Sturmian bounds for H₄³⁺ as a disphenoid

Nuclei 1,2 (charge 1) are at height z = 2, 2 from the z axis, at azimuths 0° and 180°; nuclei 3,4 (charge 1) are at height z = −2, 2 from the z axis, at azimuths 90° and 270°. They are held fixed. An electron in ℝ³, at distances r₁, …, r₄ from them, has H = −½Δ − 1/r₁ − 1/r₂ − 1/r₃ − 1/r₄ in atomic units. We enclose its ground energy E.

Bounds are rounded outwards (lower ones down, upper ones up). Gaps come from the printed bounds.

The point group D₂d makes all 4 sites equivalent. The table gives the distances Rᵢⱼ, the potential of the other charges Zⱼ, and ⟨H⟩ (rounded up) in each nucleus's own 1s orbital. Distances, overlaps and matrices are shown rounded, but used unrounded.
site | to 1 | to 2 | to 3 | to 4 | Σ Zⱼ/Rᵢⱼ | 1s energy
1 | 0 | 4 | 4.90 | 4.90 | 0.658 | −1.15
Site 1 gives E ≤ −1.15, and merging all 4 units of charge gives E ≥ −8.

In the inner product of −½Δ + k²/2, k/rᵢ = Σₙ Pᵢₙ/n, where Pᵢₙ projects on the n² Sturmians of shell n about site i (hydrogen orbitals, all with exponent k). So H ≥ −k²/2 exactly when K = Σ ZᵢPᵢₙ/n is at most k (Birman–Schwinger). Past shell N, replacing 1/n by 1/(N+1) raises K and gives a lower bound on E, while replacing it by 0 gives an upper bound. As Σₙ Pᵢₙ = 1, either leaves a finite matrix.

For N = 1, K ≤ 2 + ½Σ ZᵢPᵢ₁, and that sum's nonzero eigenvalues are those of Mᵢⱼ = S(Rᵢⱼ)Zⱼ, with the overlap S(R) = (1+kR)e^(−kR). For a positive v, the top one lies between the least and greatest (Mv)ᵢ/vᵢ (Collatz–Wielandt). At k = 2.55, S(4) = 0.00042 and the rest are under 0.0005. Each row sums to 1 + 0.00042 + …, which unrounded is at most 1.001. So K ≤ 2 + 1.001/2 ≤ 2.55, and E ≥ −3.25125.
For the upper bound, K ≥ Σ ZᵢPᵢ₁. At k = 1.1, S(4) = 0.066 and S(4.90) = 0.029. Each row sums to 1 + 0.066 + 2×0.029, which unrounded is at least 1.124. So K reaches 1.124 ≥ 1.1, and E ≤ −0.605.

More shells, with k tuned, give these bounds in interval arithmetic. Only functions invariant under D₂d are needed, as the ground state is positive.
N | functions | tail 4/(N+1) | lower | upper | gap/(−E) | time
1 | 1 | 2 | −3.13 | −0.62 | 198% | 10 ms
2 | 4 | 4/3 | −2.01 | −0.76 | 99% | 9 ms
3 | 10 | 1 | −1.56 | −0.99 | 45% | 8 ms
4 | 20 | 4/5 | −1.38 | −1.15 | 18% | 9 ms
6 | 56 | 4/7 | −1.298 | −1.236 | 4.9% | 10 ms
8 | 120 | 4/9 | −1.282 | −1.254 | 2.2% | 30 ms
12 | 364 | 4/13 | −1.2742 | −1.2651 | 0.72% | 0.1 s
16 | 816 | 4/17 | −1.2723 | −1.2679 | 0.35% | 0.8 s
20 | 1540 | 4/21 | −1.2715 | −1.2690 | 0.20% | 3.6 s
From N = 12 to 20 the gap falls like N^−2.5. The upper bound passes site 1's −1.15 by N = 6. An uncertified Ritz calculation in 208 Gaussians gives −1.2705.

A cut only misprices the weight beyond it. Here, uncertified, are the N = 20 trial state's weights ⟨Pᵢₙ⟩ in percent, the Gaussians' ⟨1/rᵢ⟩ = −∂E/∂Zᵢ, and the same derivative of the N = 2 lower bound.
site | n=1 | 2 | 3 | 4 | 5 | 6 | n>6 | ⟨1/rᵢ⟩ | at N=2
1 | 17.6 | 12.2 | 17.4 | 21.9 | 14.0 | 5.1 | 11.8 | 0.403 | 0.991
So ⟨−½Δ⟩ ≈ −1.270 + 4×0.403 ≈ 0.34.

Multiplying every length by t, at N = 16, with the nuclear repulsion U ≥ 1.316/t:
t | E | gap/(−E) | E + U at least
0.25 | [−3.37988, −3.37900] | 0.026% | 1.88
0.5 | [−2.1220, −2.1205] | 0.071% | 0.510
0.75 | [−1.5740, −1.5715] | 0.16% | 0.180
1 | [−1.2723, −1.2679] | 0.35% | 0.0437
1.25 | [−1.0886, −1.0809] | 0.71% | −0.0358
1.5 | [−0.973, −0.959] | 1.5% | −0.0957
2 | [−0.847, −0.819] | 3.4% | −0.189